Staging in an intercalation compound, with V₄, V₅, V₆, V₇, V₈ and μ

Each gallery of an infinite layered host is empty or full, n = 0 or 1, and full galleries must be at least 4 apart. The energy is the sum over i of w = V₄nᵢ₋₄nᵢ + V₅nᵢ₋₅nᵢ + V₆nᵢ₋₆nᵢ + V₇nᵢ₋₇nᵢ + V₈nᵢ₋₈nᵢ − μnᵢ. Bound the least energy per gallery, E₀, over all sequences, for (V₄, V₅, V₆, V₇, V₈, μ) = (2, 1, 1, −1, 1, 5), (3, 2, 1, 2, 1, 7) and (2, 2, 2, 1, −2, 2).

A sequence is a walk v → v′ on 19 states, the last eight symbols, and w(x) is the cost of appending x, with × if that is forbidden. For any function u, u(v′) − u(v) telescopes, so E₀ ≥ min [w + u(v′) − u(v)] over all steps. Any cycle's mean cost is an upper bound, and the best u reaches the minimum mean cycle.

For (2, 1, 1, −1, 1, 5), no step is cheaper than appending 1 to 01000000, so E₀ ≥ −1 − 5 = −6.

v | w(0) | w(1)
00000000 | 0 | −5
00000001 | 0 | ×
00000010 | 0 | ×
00000100 | 0 | ×
00001000 | 0 | −3
00010000 | 0 | −4
00010001 | 0 | ×
00100000 | 0 | −4
00100001 | 0 | ×
00100010 | 0 | ×
01000000 | 0 | −6
01000001 | 0 | ×
01000010 | 0 | ×
01000100 | 0 | ×
10000000 | 0 | −4
10000001 | 0 | ×
10000010 | 0 | ×
10000100 | 0 | ×
10001000 | 0 | −2

Write the state as abdegmqr. A linear program finds the best polynomial u of each degree.
Karp's algorithm finds the cycle (0000001), which gives E₀ ≤ −6/7. Gaps are relative to the full range of the energy per gallery, from the minimum to the maximum mean cycle, 6/7.
Degree 1, 8 coefficients: u = (6g + 12m + 18q + 24r)/5 gives E₀ ≥ −6/5, a gap of 40%.
Degree 2, 18 coefficients: u = (6e + 12g + 18m + 24q + 30r + 6bm + 6bq − 6b − 9er)/7 gives E₀ ≥ −6/7. Then no excess Δ = w + u(v′) − u(v) + 6/7 is negative:

v | u | Δ(0) | Δ(1)
00000000 | 0 | 6/7 | 1/7
00000001 | 30/7 | 0 | ×
00000010 | 24/7 | 0 | ×
00000100 | 18/7 | 0 | ×
00001000 | 12/7 | 0 | 0
00010000 | 6/7 | 0 | 2/7
00010001 | 27/7 | 3/7 | ×
00100000 | 0 | 0 | 2/7
00100001 | 30/7 | 0 | ×
00100010 | 24/7 | 0 | ×
01000000 | −6/7 | 12/7 | 0
01000001 | 24/7 | 6/7 | ×
01000010 | 24/7 | 0 | ×
01000100 | 18/7 | 0 | ×
10000000 | 0 | 6/7 | 8/7
10000001 | 30/7 | 0 | ×
10000010 | 24/7 | 0 | ×
10000100 | 18/7 | 0 | ×
10001000 | 12/7 | 0 | 1

Δ vanishes along 10000001 → 00000010 → 00000100 → 00001000 → 00010000 → 00100000 → 01000000 → 10000001, which repeats (0000001), which is stage 7, so E₀ = (V₇ − μ)/7 = −6/7. No other cycle ties. A cheapest fault, …(0000001) 000010000001 (0000001)…, pays 2/7 on 00010000 → 00100001. Now vary μ alone. As E₀ is concave, certificates at the crossings and limits (not shown) prove the whole table.

a ground state | E₀ | range
(0) | 0 | μ ≤ −1
(0000001) | (−1 − μ)/7 | −1 ≤ μ ≤ 6
(000010001) | (3 − 2μ)/9 | 6 ≤ μ ≤ 15
(0001) | (3 − μ)/4 | μ ≥ 15

For (3, 2, 1, 2, 1, 7), no step is cheaper than appending 1 to 00000000, so E₀ ≥ −7.

v | w(0) | w(1)
00000000 | 0 | −7
00000001 | 0 | ×
00000010 | 0 | ×
00000100 | 0 | ×
00001000 | 0 | −4
00010000 | 0 | −5
00010001 | 0 | ×
00100000 | 0 | −6
00100001 | 0 | ×
00100010 | 0 | ×
01000000 | 0 | −5
01000001 | 0 | ×
01000010 | 0 | ×
01000100 | 0 | ×
10000000 | 0 | −6
10000001 | 0 | ×
10000010 | 0 | ×
10000100 | 0 | ×
10001000 | 0 | −3

Karp's algorithm finds the cycle (00001), which gives E₀ ≤ −1. Gaps are relative to the full range, 1.
Degree 1, 8 coefficients: u = (7g + 14m + 21q + 28r)/5 gives E₀ ≥ −7/5, a gap of 40%.
Degree 2, 18 coefficients: u = d + 2e + 3g + 4m + 5q + 6r − dq − dr − 2er gives E₀ ≥ −1. Then no excess Δ = w + u(v′) − u(v) + 1 is negative:

v | u | Δ(0) | Δ(1)
00000000 | 0 | 1 | 0
00000001 | 6 | 0 | ×
00000010 | 5 | 0 | ×
00000100 | 4 | 0 | ×
00001000 | 3 | 0 | 0
00010000 | 2 | 0 | 0
00010001 | 6 | 0 | ×
00100000 | 1 | 0 | 0
00100001 | 6 | 0 | ×
00100010 | 5 | 0 | ×
01000000 | 0 | 1 | 2
01000001 | 6 | 0 | ×
01000010 | 5 | 0 | ×
01000100 | 4 | 0 | ×
10000000 | 0 | 1 | 1
10000001 | 6 | 0 | ×
10000010 | 5 | 0 | ×
10000100 | 4 | 0 | ×
10001000 | 3 | 0 | 1

Δ vanishes along 00100001 → 01000010 → 10000100 → 00001000 → 00010000 → 00100001, which repeats (00001), which is stage 5, so E₀ = (V₅ − μ)/5 = −1. Other cycles, such as (000001) and (000010001), have no excess either. In all, 15 steps on 13 states lie on such cycles. The largest eigenvalue of their adjacency matrix is the root 1.2158 of x⁸ − x⁷ + x⁵ − x⁴ − x³ + x² − 1, whose logarithm, 0.195, is the residual entropy per gallery. Now vary μ alone.

a ground state | E₀ | range
(0) | 0 | μ ≤ 0
(000000001) | −μ/9 | 0 ≤ μ ≤ 3
(000001) | (1 − μ)/6 | 3 ≤ μ ≤ 7
(000010001) | (5 − 2μ)/9 | 7 ≤ μ ≤ 16
(0001) | (4 − μ)/4 | μ ≥ 16

For (2, 2, 2, 1, −2, 2), no step is cheaper than appending 1 to 10000000, so E₀ ≥ −2 − 2 = −4.

v | w(0) | w(1)
00000000 | 0 | −2
00000001 | 0 | ×
00000010 | 0 | ×
00000100 | 0 | ×
00001000 | 0 | 0
00010000 | 0 | 0
00010001 | 0 | ×
00100000 | 0 | 0
00100001 | 0 | ×
00100010 | 0 | ×
01000000 | 0 | −1
01000001 | 0 | ×
01000010 | 0 | ×
01000100 | 0 | ×
10000000 | 0 | −4
10000001 | 0 | ×
10000010 | 0 | ×
10000100 | 0 | ×
10001000 | 0 | −2

Karp's algorithm finds the cycle (0001), which gives E₀ ≤ −1/2. Gaps are relative to the full range, 1/2.
Degree 1, 8 coefficients: u = (4q + 6r − 10a − 10b − 10d − 8e − 4g)/5 gives E₀ ≥ −4/5, a gap of 60%.
Degree 2, 18 coefficients: u = (m + 2q + 3r + 3ag + 2am + aq + 2bm + bq + dq − 4a − 3b − 2d − e)/2 gives E₀ ≥ −1/2. Then no excess Δ = w + u(v′) − u(v) + 1/2 is negative:

v | u | Δ(0) | Δ(1)
00000000 | 0 | 1/2 | 0
00000001 | 3/2 | 0 | ×
00000010 | 1 | 0 | ×
00000100 | 1/2 | 0 | ×
00001000 | 0 | 0 | 3/2
00010000 | −1/2 | 0 | 3/2
00010001 | 1 | 0 | ×
00100000 | −1 | 0 | 3/2
00100001 | 1/2 | 0 | ×
00100010 | 1/2 | 0 | ×
01000000 | −3/2 | 0 | 1/2
01000001 | 0 | 0 | ×
01000010 | 0 | 0 | ×
01000100 | 0 | 0 | ×
10000000 | −2 | 5/2 | 0
10000001 | −1/2 | 2 | ×
10000010 | −1/2 | 3/2 | ×
10000100 | −1/2 | 1 | ×
10001000 | −1/2 | 1/2 | 0

Δ vanishes along 00010001 → 00100010 → 01000100 → 10001000 → 00010001, which repeats (0001), which is stage 4, so E₀ = (V₄ + V₈ − μ)/4 = −1/2. The only other such cycle, (00000001), shares no state with it, so there is no residual entropy. Now vary μ alone.

a ground state | E₀ | range
(0) | 0 | μ ≤ −2
(00000001) | (−2 − μ)/8 | −2 ≤ μ ≤ 2
(0001) | −μ/4 | μ ≥ 2